A particle in a wavy disc with the harmonics 2, 5 and 6

A hard wall follows (1.5ρ cos t, ρ sin t), with ρ = 1 + 0.1 cos 2t + 0.05 cos 5t + 0.02 cos 6t. Bound the lowest eigenvalue λ of the continuum −∇² inside.

Bounds, including those on the sums u and v, are rounded outwards (lower ones down, upper ones up). Percentages come from the printed bounds.

The area is 1.509675π, so Faber–Krahn gives λ ≥ 3.830. In polar coordinates, these two sums solve −∇²ψ = k²ψ exactly, for k = 2.1 and 2.19:

u = J₀(2.1r) + 0.04 J₁(2.1r) cos θ + 0.85 J₂(2.1r) cos 2θ − 0.24 J₃(2.1r) cos 3θ − 0.24 J₄(2.1r) cos 4θ + 3 J₅(2.1r) cos 5θ + 6.4 J₆(2.1r) cos 6θ
v = J₀(2.19r) − 0.01 J₁(2.19r) cos θ + 0.83 J₂(2.19r) cos 2θ − 0.34 J₃(2.19r) cos 3θ − 0.47 J₄(2.19r) cos 4θ + 1.6 J₅(2.19r) cos 5θ + 3.6 J₆(2.19r) cos 6θ

Along the part of the wall that symmetry doesn't repeat, with each term rounded to four decimals and left out if that gives zero:

t | r, θ | u on the wall | v on the wall
0° | 1.755, 0.0° | −0.3984 + 0.0024 + 0.3662 − 0.0979 − 0.0559 + 0.2941 + 0.2109 = 0.3214 | −0.4027 + 0.3322 − 0.1432 − 0.1210 + 0.1832 + 0.1458 = −0.0057
15° | 1.618, 10.1° | −0.3640 + 0.0071 + 0.3747 − 0.0773 − 0.0345 + 0.1363 + 0.0684 = 0.1107 | −0.3858 − 0.0012 + 0.3526 − 0.1150 − 0.0755 + 0.0857 + 0.0476 = −0.0916
30° | 1.373, 21.1° | −0.2183 + 0.0142 + 0.3043 − 0.0312 − 0.0028 − 0.0288 − 0.0350 = 0.0024 | −0.2627 − 0.0031 + 0.2994 − 0.0477 − 0.0063 − 0.0183 − 0.0246 = −0.0633
45° | 1.230, 33.7° | −0.0884 + 0.0158 + 0.1494 + 0.0107 + 0.0139 − 0.0662 − 0.0300 = 0.0052 | −0.1394 − 0.0037 + 0.1497 + 0.0165 + 0.0312 − 0.0424 − 0.0212 = −0.0093
60° | 1.140, 49.1° | 0.0057 + 0.0137 − 0.0522 + 0.0398 + 0.0147 − 0.0199 + 0.0089 = 0.0107 | −0.0466 − 0.0033 − 0.0528 + 0.0618 + 0.0331 − 0.0128 + 0.0063 = −0.0143
75° | 1.001, 68.1° | 0.1652 + 0.0085 − 0.2302 + 0.0319 − 0.0004 + 0.0251 + 0.0068 = 0.0069 | 0.1145 − 0.0021 − 0.2358 + 0.0499 − 0.0009 + 0.0162 + 0.0048 = −0.0534
90° | 0.880, 90.0° | 0.3121 − 0.2700 − 0.0061 − 0.0049 = 0.0311 | 0.2660 − 0.2791 − 0.0140 − 0.0035 = −0.0306
105° | 0.901, 111.9° | 0.2869 − 0.0087 − 0.2012 − 0.0245 − 0.0003 − 0.0153 + 0.0037 = 0.0406 | 0.2399 + 0.0022 − 0.2077 − 0.0386 − 0.0006 − 0.0099 + 0.0026 = −0.0121
120° | 1.083, 130.9° | 0.0699 − 0.0143 − 0.0497 − 0.0354 + 0.0123 + 0.0158 + 0.0066 = 0.0052 | 0.0177 + 0.0034 − 0.0505 − 0.0552 + 0.0278 + 0.0102 + 0.0047 = −0.0419
135° | 1.320, 146.3° | −0.1733 − 0.0139 + 0.1555 − 0.0123 + 0.0175 + 0.0902 − 0.0441 = 0.0196 | −0.2207 + 0.0032 + 0.1541 − 0.0189 + 0.0390 + 0.0576 − 0.0311 = −0.0168
150° | 1.494, 158.9° | −0.3030 − 0.0107 + 0.3062 + 0.0361 − 0.0037 + 0.0409 − 0.0547 = 0.0111 | −0.3379 + 0.0022 + 0.2955 + 0.0544 − 0.0081 + 0.0259 − 0.0383 = −0.0063
165° | 1.580, 169.9° | −0.3483 − 0.0084 + 0.3801 + 0.0749 − 0.0323 − 0.1240 + 0.0605 = 0.0025 | −0.3744 + 0.0015 + 0.3608 + 0.1119 − 0.0709 − 0.0781 + 0.0422 = −0.0070
180° | 1.605, 180.0° | −0.3588 − 0.0077 + 0.4016 + 0.0886 − 0.0443 − 0.2080 + 0.1342 = 0.0056 | −0.3821 + 0.0013 + 0.3791 + 0.1321 − 0.0971 − 0.1309 + 0.0935 = −0.0041

A fine grid with a bound on the second derivative proves u ≥ 0.0022 and v ≤ −0.0039 on the whole wall. As v(0) = 1, a nodal domain of v lies inside, so λ ≤ 2.19² = 4.7961. If u were negative somewhere inside, that nodal domain would have the level 2.1², and so by Faber–Krahn an area of at least 1.311π. For r ≤ 0.45, |Jₘ(x)| ≤ (x/2)ᵐ/m! gives u ≥ J₀(0.945) − 0.120 > 0. The remaining area 1.307175π is too small. So u is positive, and by Barta λ ≥ 2.1² = 4.41. Linear programs for the coefficients, which must leave a margin for the gaps in the grid, give:

highest order | lower | upper | gap/upper | time
0 | 1.87 | none found | – | 0.2 s
1 | 2.04 | 7.47 | 73% | 0.4 s
2 | 4.06 | 5.08 | 20% | 0.4 s
4 | 4.08 | 4.97 | 18% | 0.8 s
7 | 4.47 | 4.68 | 4.5% | 1.1 s
11 | 4.527 | 4.614 | 1.9% | 1.6 s
17 | 4.553 | 4.588 | 0.76% | 2.4 s

The best lower bound, 4.553, beats Faber–Krahn by 19%.